Spectral gap of a quantum graph with 14 vertices and 21 wires

The wires are AB, AD, AG, BC, BM, CD, CE, DJ, EF, EG, EH, FG, FK, HI, HN, IJ, IL, JK, JM, KL, LM of length 1. The Hamiltonian is −d²/dx², with ψ continuous and outgoing slopes that add up to zero at each vertex, so λ₁ = 0. Bound the gap λ₂. Does an extra wire raise it or lower it?

Bounds are rounded outwards (lower ones down, upper ones up). Percentages and ratios come from the printed bounds.

Cutting HN disconnects the graph, so rearrangement compares it only with an interval of the same length 21 (Nicaise): λ₂ ≥ π²/441 ≥ 0.0223.

From above, take ψ linear on each wire, with A = −7, B = −5, C = −5, D = −5, E = 0, F = −1, G = −4, H = 9, I = 6, J = 1, K = 2, L = 4, M = 0, N = 12.

wire | ℓ | ∫ψ′² | ∫ψ | ∫ψ²
AB | 1 | 4 | −6 | 109/3
AD | 1 | 4 | −6 | 109/3
AG | 1 | 9 | −11/2 | 31
BC | 1 | 0 | −5 | 25
BM | 1 | 25 | −5/2 | 25/3
CD | 1 | 0 | −5 | 25
CE | 1 | 25 | −5/2 | 25/3
DJ | 1 | 36 | −2 | 7
EF | 1 | 1 | −1/2 | 1/3
EG | 1 | 16 | −2 | 16/3
EH | 1 | 81 | 9/2 | 27
FG | 1 | 9 | −5/2 | 7
FK | 1 | 9 | 1/2 | 1
HI | 1 | 9 | 15/2 | 57
HN | 1 | 9 | 21/2 | 111
IJ | 1 | 25 | 7/2 | 43/3
IL | 1 | 4 | 5 | 76/3
JK | 1 | 1 | 3/2 | 7/3
JM | 1 | 1 | 1/2 | 1/3
KL | 1 | 4 | 3 | 28/3
LM | 1 | 16 | 2 | 16/3
all | 21 | 288 | −1 | 443

With its mean removed, λ₂ ≤ 288/(443 − (−1)²/21) = 3024/4651 ≤ 0.6502.

On all such functions, ∫ψ′² − 0.63∫ψ² has the diagonal (2.37, 2.37, 2.37, 2.37, 3.16, 2.37, 2.37, 2.37, 2.37, 3.16, 2.37, 2.37, 2.37, 0.79) and the off-diagonals −1.105 for ℓ = 1. Of its pivots 2.37, 1.85, 1.71, 0.547, 0.928, 1.05, −27.4, 2.33, 1.85, 2.43, 1.88, 0.864, 0.698, 0.035, one is negative, so these functions' gap exceeds 0.63. The rest of a general ψ vanishes at the vertices, adds its energy without a cross term, and costs at least π². By Cauchy–Schwarz, 1/λ₂ ≤ 1/0.63 + 1/π², so λ₂ ≥ 0.5921. Dividing the wires into equal elements, the same two arguments give:

length | nodes | lower | upper | width/upper | time
1 | 14 | 0.603 | 0.644 | 6.4% | 2 ms
1/2 | 35 | 0.6098 | 0.6195 | 1.6% | 3 ms
1/4 | 77 | 0.6111 | 0.6136 | 0.41% | 7 ms
1/8 | 161 | 0.61149 | 0.61209 | 0.098% | 30 ms

On a wire of length ℓ, a solution of energy k² is fixed by its end values, which allows an exact count. The number of levels below k² is Σ⌊kℓ/π⌋ plus the number of negative Gaussian pivots of the vertex matrix with diagonal Σ cot kℓ and off-diagonals −1/sin kℓ.

Here every kℓ is below π, so only the pivots count.

k | pivots, A to N | count
0.78204 | 3.02, 2.35, 2.16, 0.633, 0.846, 0.639, −119, 2.94, 2.34, 3.05, 2.36, 1.03, 0.715, 6.6×10⁻⁵ | 1
0.78206 | 3.02, 2.35, 2.16, 0.633, 0.845, 0.636, −120, 2.94, 2.34, 3.05, 2.36, 1.03, 0.715, −6.7×10⁻⁵ | 2

The count alone gives 0.611586 ≤ λ₂ ≤ 0.611618, and its lower bound is 27 times the first one.

An extra wire adds both a connection and some length. The same count is repeated for four of the 91 pairs of vertices, starting where the trial ψ differs most.

added | ℓ | trial ψ at its vertices | new λ₂ ≥ | new λ₂ ≤ | change of midpoint
AN | 1 | −7, 12 | 0.63790 | 0.63791 | +4.3%
AN | 3 | −7, 12 | 0.45408 | 0.45409 | −26%
AN | 8 | −7, 12 | 0.13915 | 0.13916 | −77%
EH | 1 | 0, 9 | 0.60500 | 0.60501 | −1.1%
EH | 3 | 0, 9 | 0.44086 | 0.44087 | −28%
EH | 8 | 0, 9 | 0.15516 | 0.15517 | −75%
DM | 1 | −5, 0 | 0.60577 | 0.60578 | −0.95%
DM | 3 | −5, 0 | 0.51277 | 0.51278 | −16%
DM | 8 | −5, 0 | 0.16655 | 0.16656 | −73%
KM | 1 | 2, 0 | 0.60937 | 0.60938 | −0.36%
KM | 3 | 2, 0 | 0.49960 | 0.49961 | −18%
KM | 8 | 2, 0 | 0.16357 | 0.16358 | −73%

Among these, the largest rise is 4.3%, for AN of length 1, and the largest fall is 77%, for AN of length 8.